Two-mode Dicke model of 2 + 4 qubits

Qubits with Pauli matrices X, Y, Z form groups of N = 2 and 4, and Σₛ sums over group s. They couple to two untruncated modes through q = a + a†, q′ = b + b† and yₛ = ΣₛXᵢ/√Nₛ. In units of a's quantum,
H = a†a + b†b + 0.125Σ₁Zᵢ + 0.5Σ₂Zᵢ + 0.25qy₁ + 0.4qy₂ − 0.5q′y₁ + 0.3q′y₂.
Enclose the ground energy E over all spin sectors, and ⟨q²⟩.

Bounds are rounded outwards (lower ones down, upper ones up), and product states' energies are rounded up. Gaps come from the printed numbers.

With |A|² = A†A, a†a = |a − a†|²/4 + q²/4 − 1/2, so the commuting coordinates x = (q, q′, y₁, y₂) have the potential xᵀKx/4, with K = [1, 0, 0.5, 0.8; 0, 1, −1, 0.6; 0.5, −1, 0, 0; 0.8, 0.6, 0, 0]. The qubits' splittings are Δ = 0.25, 1. If each group were an oscillator (Holstein–Primakoff), the squared frequencies would be the eigenvalues of diag(1, 1, 0.25, 1)(K + diag(0, 0, 0.25, 1)), so z⁴ − 3.0625z³ + 1.875z² + 0.5z − 0.01 = 0 and z ≈ −0.213, 0.0187, 1.25, 2.00. A negative root means that ⟨X⟩ = 0 is unstable at large N, so there is no estimate. A product state with ⟨X⟩ = 0.984, −0.588, and each mode in its best Gaussian state, gives E ≤ −2.776. Ritz's method on 7440 permutation-symmetric states about ⟨X⟩ = 0 gives E ≤ −2.904, a gain of C ≈ 0.128.

From below, subtract |A|²/4 for one operator A on each mode and each qubit, as if the ground state were a Gaussian in x.
For a: A = (a − a†) + 0.922q − 0.053q′ + 0.376y₁ + 0.496y₂. Its commutator leaves (0.922 − 1)/2 = −0.039.
For b: A = (b − b†) − 0.053q + 0.942q′ − 1.05y₁ + 0.379y₂. Its commutator leaves (0.942 − 1)/2 = −0.029.
For a qubit of group 1: A = −icY + 1.18(X − y₁/√2) + (0.055q − 0.156q′ + 0.318y₁ + 0.04y₂)/√2. Its own X has the weight 1.18 + (0.318 − 1.18)/2 = 0.749, so c = 0.25/0.749 ≈ 0.33378 makes the commutator supply 0.125Z. In the sum over the group, Σ(X − y/√N)² = N − y² and its cross terms cancel, so the group costs 2(c² + 1.18²)/4 ≤ 0.752.
For a qubit of group 2: A = −icY + 1.142(X − y₂/√4) + (0.377q + 0.288q′ + 0.207y₁ + 0.954y₂)/√4. Its own X has the weight 1.142 + (0.954 − 1.142)/4 = 1.095, so c = 1/1.095 ≈ 0.91324, and the cost is 4(c² + 1.142²)/4 ≤ 2.139.
Let W's rows be the linear forms in x that end each A. What is left of K is
K + diag(0, 0, 1.18², 1.142²) − WᵀW = [0.001953, −0.001204, 0.002149, 0.000917; −0.001204, 0.002547, −0.00098, 0.000758; 0.002149, −0.00098, 0.004551, 0.001256; 0.000917, 0.000758, 0.001256, 0.002791].
That is positive semidefinite, with the nonzero pivots 0.0020, 0.0018, 0.0021, 0.0014, so E ≥ −0.039 − 0.029 − 0.752 − 2.139 = −2.959.

With more digits, and with parts of W left out:
restriction | lower bound | gap/C | time
no x in the modes' A (adiabatic) | −3.777 | 6.8 | 20 ms
W diagonal | −3.871 | 7.6 | 20 ms
no q or q′ in the qubits' A | −3.071 | 1.3 | 20 ms
no y in the modes' A | −3.432 | 4.1 | 20 ms
no restriction | −2.955 | 0.40 | 20 ms

Re-optimized squares give H + 0.05q² ≥ −2.888 and H − 0.05q² ≥ −3.041. Subtracting E ≤ −2.904 and dividing shows 0.32 ≤ ⟨q²⟩ ≤ 2.74 in the ground state, where a's vacuum has 1.

With one thing changed, and C taken afresh in each row:
change | product state's ⟨X⟩ | its energy | oscillator estimate | E | gap/C
mode–qubit couplings × 0.25 | 0, 0 | −2.250000 | −2.275330 | [−2.274407, −2.274338] | 0.0028
× 0.5 | 0.611, −0.029 | −2.2568 | unstable | [−2.3612, −2.3590] | 0.022
× 0.75 | 0.94, −0.166 | −2.408 | unstable | [−2.558, −2.543] | 0.11
× 1.5 | 0.997, −0.923 | −4.689 | unstable | [−4.815, −4.719] | 3.2
× 2 | 0.999, −0.976 | −7.855 | unstable | [−7.938, −7.865] | 7.3
each N × 4 | 0.984, −0.588 | −11.107 | unstable | [−11.269, −11.207] | 0.62
each N × 20 | 0.984, −0.588 | −55.536 | unstable | [−55.695, −55.631] | 0.67